Anisotropic two-mode Rabi model with a Stark term and a Kerr term: bounds on ⟨b†b⟩

A doublet (σz = ±1, σ₊ = σ₋† = |↑⟩⟨↓|) couples to untruncated oscillators a and b. In units of a's quantum,
H = a†a + b†b + σz + 0.5σz a†a + 0.1a†²a² + 0.6(abσ₊ + a†b†σ₋) + 0.3(a†b†σ₊ + abσ₋).
Enclose ⟨b†b⟩ in the lowest of the states that H connects to |0,0,↓⟩ (no quanta in a, none in b).

Bounds are rounded outwards (lower ones down, upper ones up), and pivots are rounded down. Widths come from the printed numbers.

abσ₊ annihilates |0,0,↓⟩, and a†b†σ₊ and a†b†σ₋ alternately generate |0,0,↓⟩, |1,1,↑⟩, |2,2,↓⟩, |3,3,↑⟩, |4,4,↓⟩, …. In this chain d(n) = ⟨n|H|n⟩ and β(n) = ⟨n−1|H|n⟩², counting sites from 0.
|2j,2j,↓⟩: d(2j) = 2j + 2j − 1 − 0.5(2j) + 0.1(2j)(2j−1) = 0.4j² + 2.8j − 1, β(2j) = 0.36(2j)².
|2j+1,2j+1,↑⟩: d(2j+1) = (2j+1) + (2j+1) + 1 + 0.5(2j+1) + 0.1(2j+1)(2j) = 0.4j² + 5.2j + 3.5, β(2j+1) = 0.09(2j+1)².
Thus d = −1, 3.5, 2.2, 9.1, 6.2, 15.5, 11, 22.7, … and β = 0, 0.09, 1.44, 0.81, 5.76, 2.25, 12.96, 4.41, ….

The lowest state is a trial state for H + εb†b, whose lowest level therefore obeys E(ε) ≤ E(0) + ε⟨b†b⟩. So E(0) is needed from above, and E(±ε) from below. The state ψ = (200, −15, 6, −1) has Σψ² = 40262 and Σdψ² = −40000 + 787.5 + 79.2 + 9.1 = −39124.2, and the links subtract 2(3000√0.09 + 90√1.44 + 6√0.81) ≥ 2026.8, so ⟨H⟩ ≤ (−39124.2 − 2026.8)/40262 ≤ −1.022. Its own value of b†b, (225 + 72 + 3)/40262 ≈ 0.00745, is no bound.

For ε = 0.05, d(2j) = 0.4j² + 2.9j − 1 and d(2j+1) = 0.4j² + 5.3j + 3.55. For any weight q > 0, a link can lower the energy by at most qψ(n)² + (β/q)ψ(n−1)², by a completed square. So H ≥ diag R, with R(n) = d(n) − q(n) − β(n+1)/q(n+1) and q(0) = 0. The weights q(2j) = 1.5(2j) and q(2j+1) = 1.5(2j+1) give
R(2j) = 0.4j² + 2.9j − 1 − 1.5(2j) − 0.06(2j+1) = 0.4j² − 0.22j − 1.06,
R(2j+1) = 0.4j² + 5.3j + 3.55 − 1.5(2j+1) − 0.24(2j+2) = 0.4j² + 1.82j + 1.57.
Beyond site 3, R(n) ≥ R(4) = 0.1 ≥ x = −1.022, so there the pivots of H − x, eliminated inwards by p(n) = d(n) − x − β(n+1)/p(n+1), are at least q(n). From q(4) = 6, rounding down:
p(3): 10.272 − 5.76/6 → 9.312
p(2): 3.322 − 0.81/9.312 → 3.235
p(1): 4.572 − 1.44/3.235 → 4.1268
p(0): 0.022 − 0.09/4.1268 → 0.0001
All are positive, so E(0.05) ≥ −1.022.

For ε = −0.05, d(2j) = 0.4j² + 2.7j − 1 and d(2j+1) = 0.4j² + 5.1j + 3.45. The same q gives R(2j) = 0.4j² − 0.42j − 1.06 and R(2j+1) = 0.4j² + 1.62j + 1.47. Beyond site 3, R(n) ≥ R(4) = −0.3 ≥ x = −1.0227, and from q(4) = 6:
p(3): 9.9727 − 5.76/6 → 9.0127
p(2): 3.1227 − 0.81/9.0127 → 3.0328
p(1): 4.4727 − 1.44/3.0328 → 3.9978
p(0): 0.0227 − 0.09/3.9978 → 0.0001
So E(−0.05) ≥ −1.0227.

Hence ⟨b†b⟩ ≥ (−1.022 + 1.022)/0.05 = 0 (which is trivial) and ⟨b†b⟩ ≤ (−1.022 + 1.0227)/0.05 = 0.014. With more digits in the energies, and ⟨b†b⟩ ≈ 0.00703 as the scale:
last site kept | ε | lower | upper | width/⟨b†b⟩
1 | ±0.1 | −0.02 | 1.61 | 232
1 | ±0.01 | −0.23 | 0.25 | 68
1 | ±0.001 | −2.35 | 2.36 | 670
3 | ±0.1 | 0.00665 | 0.00745 | 0.11
3 | ±0.01 | 0.0063 | 0.0078 | 0.21
3 | ±0.001 | 0.000 | 0.014 | 2.0
6 | ±0.1 | 0.00672 | 0.00739 | 0.095
6 | ±0.01 | 0.006999 | 0.007065 | 0.0094
6 | ±0.001 | 0.0070282 | 0.0070354 | 0.0010

The curvature −E″(0) ≈ 0.0065 adds about 0.0065|ε| to the width at small ε, while errors in the energies are divided by |ε|. From the row with last site 6 and ε = ±0.001, 0.0070282 ≤ ⟨b†b⟩ ≤ 0.0070354.